Bazley's bounds for two anyons with statistics parameter 1/2 in a trap, with Rydberg-dressed repulsion

Two anyons in a plane gain the phase exp(iπα), α = 1/2, on exchange, and their wavefunction vanishes at contact. They have H = ½(p₁² + p₂² + r₁² + r₂²) + V in oscillator units, with V = 200/(1 + r⁶) at distance r. E is the lowest level with relative angular momentum −2 + α and an unexcited centre of mass.

Bounds are rounded outwards (lower ones down, upper ones up). Gaps come from the printed numbers.

Write the state as f(r) times the free r^(3/2) exp(−r²/4). On f, H = 7/2 + K + V, and means ⟨…⟩ have the weight r⁴ exp(−r²/2). Here Krᵏ = k rᵏ − k(k + 3) rᵏ⁻², so Kr² = −10 + 2r². ⟨Krᵏ⟩ = 0 gives ⟨r²⟩ = 5, ⟨r⁴⟩ = 35, ⟨r⁶⟩ = 315, ⟨r⁸⟩ = 3465 and ⟨r¹⁰⟩ = 45045.

K has eigenfunctions f₀ = 1 and f₁ = 1 − (1/5)r², at 0 and 2, and ⟨f₁²⟩ = ⟨1 − (2/5)r² + (1/25)r⁴⟩ = 1 − 2 + 7/5 = 2/5. If P projects on the first n, Schwarz's inequality gives Bazley's V ≥ P(PV⁻¹P)⁻¹P. K plus this smaller operator is an n × n matrix with all other levels untouched, so its levels are lower bounds. V⁻¹ = (1 + r⁶)/200 needs
⟨f₀|1 + r⁶|f₀⟩ = ⟨1 + r⁶⟩ = 1 + 315 = 316
⟨f₀|1 + r⁶|f₁⟩ = ⟨1 − (1/5)r² + r⁶ − (1/5)r⁸⟩ = 1 − 1 + 315 − 693 = −378
⟨f₁|1 + r⁶|f₁⟩ = ⟨1 − (2/5)r² + (1/25)r⁴ + r⁶ − (2/5)r⁸ + (1/25)r¹⁰⟩ = 3656/5.
Normalized, V⁻¹ ≈ [[1.580, −2.988], [−2.988, 9.140]], which is inverted before rounding.
n = 1 gives the level 200/316 ≈ 0.633 < 2, so E − 7/2 ≥ 0.632.
For n = 2, inverting and adding K gives [[1.6585, 0.5423], [0.5423, 2.2867]], with lowest eigenvalue 1.9726 − √(0.3141² + 0.5423²) ≈ 1.346 < 4, so E − 7/2 ≥ 1.345.

Rayleigh–Ritz in the same functions gives upper bounds. Here are the bounds on E − 7/2, with gaps relative to V's shift of this level, about 1.50.
n | lower | upper | gap
1 | 0.632 | 14.071 | 896%
2 | 1.345 | 1.631 | 19%
4 | 1.453 | 1.534 | 5.4%
8 | 1.480 | 1.498 | 1.2%
16 | 1.49533 | 1.49622 | 0.059%
32 | 1.495949 | 1.495980 | 0.0021%
Inner projections and Rayleigh–Ritz on 24 powers of r, odd ones included (0.29 s), give 1.4959695 ≤ E − 7/2 ≤ 1.4959716. Altogether 4.9959695 ≤ E ≤ 4.9959716.